Bounds on the magnetization curve of the spin-1 Heisenberg antiferromagnet on the square lattice with third-neighbour bonds, J = (1, 1)

Spins 1 sit on the infinite square lattice with third-neighbour bonds. Its 2D cell has one site (A), and A(1,0) is A shifted by (1,0) cells. Each cell's four bonds form two symmetry classes:
class 1, J₁ = 1: A–A(1,0), A–A(0,1) (first neighbours, making a connected net)
class 2, J₂ = 1: A–A(2,0), A–A(0,2) (third neighbours, making separate nets)
H = Σ J Sᵢ·Sⱼ − h Σ Sᶻᵢ counts each bond once, with ħ = 1. Bound the ground-state energy per site e at every h ≥ 0, and the field h* at which all spins become polarized.

Decimal bounds and ranges are rounded outwards (lower ends down, upper ends up), the cone's coefficient of sin²θ up and its highest h down. Gaps and the trial energy's size come from the rounded bounds.

Let c₁, c₂ be the mean of ⟨S·S⟩ over each class, and m that of ⟨Sᶻ⟩. Then e = 2c₁ + 2c₂ − hm. A piece with total spin T has Tᶻ ≤ T, so any rising line under its levels, plotted against T, is an operator inequality in Tᶻ. Averaged over the piece's symmetry copies, it holds for these means in any state. S₁, S₂, … are a piece's spins as listed, and a sum of spins shares its letter with its quantum number.

The bond A–A(1,0) has levels −2, −1, 1 at T = 0, 1, 2, so c₁ ≥ max[−2, 2m − 2, 4m − 3].
The bond A–A(2,0) likewise gives c₂ ≥ max[−2, 2m − 2, 4m − 3].
(a) On the triangle {A, A(1,0), A(−1,0)}, T = S₁+S₂+S₃ gives S₁·S₂ + S₁·S₃ + S₂·S₃ = (1/2)T(T+1) − 3. Its lowest level for each T is −3, −2, 0, 3 at T = 0, 1, 2, 3, and Tᶻ averages to 3m. So
  2c₁ + c₂ ≥ max[−3, 3m − 3, 6m − 4, 9m − 6].
(b) On the square {A, A(2,2), A(2,0), A(0,2)} (opposite corners first), K = S₁+S₂, L = S₃+S₄ and T = K+L give K·L = (1/2)T(T+1) − (1/2)L(L+1) − (1/2)K(K+1). Its lowest level for each T is −6, −5, −3, 0, 4 at T = 0, 1, 2, 3, 4, and Tᶻ averages to 4m. So
  4c₂ ≥ max[−6, 4m − 6, 8m − 7, 12m − 9, 16m − 12].
(c) On the braced square {A(−1,0), A(2,0), A, A(1,0)}, K = S₁+S₂, L = S₃+S₄ and T = K+L give 2K·L + 3S₃·S₄ = T(T+1) + (1/2)L(L+1) − K(K+1) − 6. Its lowest level for each T is −9, −9, −6, 1, 11 at T = 0, 1, 2, 3, 4, and Tᶻ averages to 4m. So
  7c₁ + 4c₂ ≥ max[−9, 12m − 12, 28m − 20, 40m − 29].

Minimizing e under these, with c₁ ≤ 1, c₂ ≤ 1 and |m| ≤ 1, gives a broken line:
h | optimal c₁, c₂ | optimal m | e ≥
0 to 6/7 | −3/7, −3/2 | 0 | −27/7
6/7 to 4 | −6/11, −57/44 | 9/44 | −81/22 − (9/44)h
4 to 5 | −1/2, −5/4 | 1/4 | −7/2 − (1/4)h
5 to 8 | −11/24, −13/12 | 1/3 | −37/12 − (1/3)h
8 to 9 | −1/8, −3/4 | 1/2 | −7/4 − (1/2)h
9 to 12 | 1/8, −1/4 | 2/3 | −1/4 − (2/3)h
12 to 13 | 3/8, 0 | 3/4 | 3/4 − (3/4)h
above 13 | 1, 1 | 1 | 4 − h
As e is concave in h, and its slope is at least −1, only the corners need proof, each by a positive combination of the inequalities. For example:
  h = 0: e = (6/7)c₂ + (2/7)(7c₁ + 4c₂) ≥ −9/7 − 18/7 = −27/7
  h = 8: e = (2c₁ + c₂ − 6m) + (c₂ − 2m) ≥ −4 − 7/4 = −23/4
  h = 13: e = (c₂ − 4m) + (2c₁ + c₂ − 9m) ≥ −3 − 6 = −9

Trial states give upper bounds. In the cone state the spins have an azimuth advancing by 105° and 105° per cell along the axes, and one polar angle θ. So e ≤ −2.2496 sin²θ + 4 cos²θ − h cos θ, which is least at cos θ ≈ 0.08001 h, up to 1.
State 1 has all spins up: c₁ = 1, c₂ = 1 and m = 1, so e ≤ 4 − h.

The pieces are added one at a time below. Gaps are relative to 2.249, the size of the trial energy at h = 0. The last column is what the inequalities allow once e is at most the trial energy, before that is rounded.
h | e ≥ from bonds | with (a) | with (b) | with (c) | e ≤ | gap | m over its saturated value
0 | −8.000 | −5.000 | −4.500 | −3.858 | −2.249 (cone) | 72% | ≤ 0.44
2 | −8.000 | −5.000 | −4.500 | −4.091 | −2.409 (cone) | 75% | ≤ 0.55
4 | −8.000 | −5.000 | −4.500 | −4.500 | −2.889 (cone) | 72% | ≤ 0.68
6 | −8.000 | −5.334 | −5.084 | −5.084 | −3.689 (cone) | 62% | ≤ 0.76
8 | −8.000 | −6.000 | −5.750 | −5.750 | −4.809 (cone) | 42% | 0.13 to 0.84
10 | −9.000 | −7.000 | −6.917 | −6.917 | −6.249 (cone) | 30% | 0.29 to 0.92
12 | −10.000 | −8.334 | −8.250 | −8.250 | −8.009 (cone) | 11% | 0.58 to 1.00

Above h = 13 the lower bound equals the polarized state's energy, so h* ≤ 13. The cone is lower than that state up to h = 12.499. So 12.499 ≤ h* ≤ 13.000.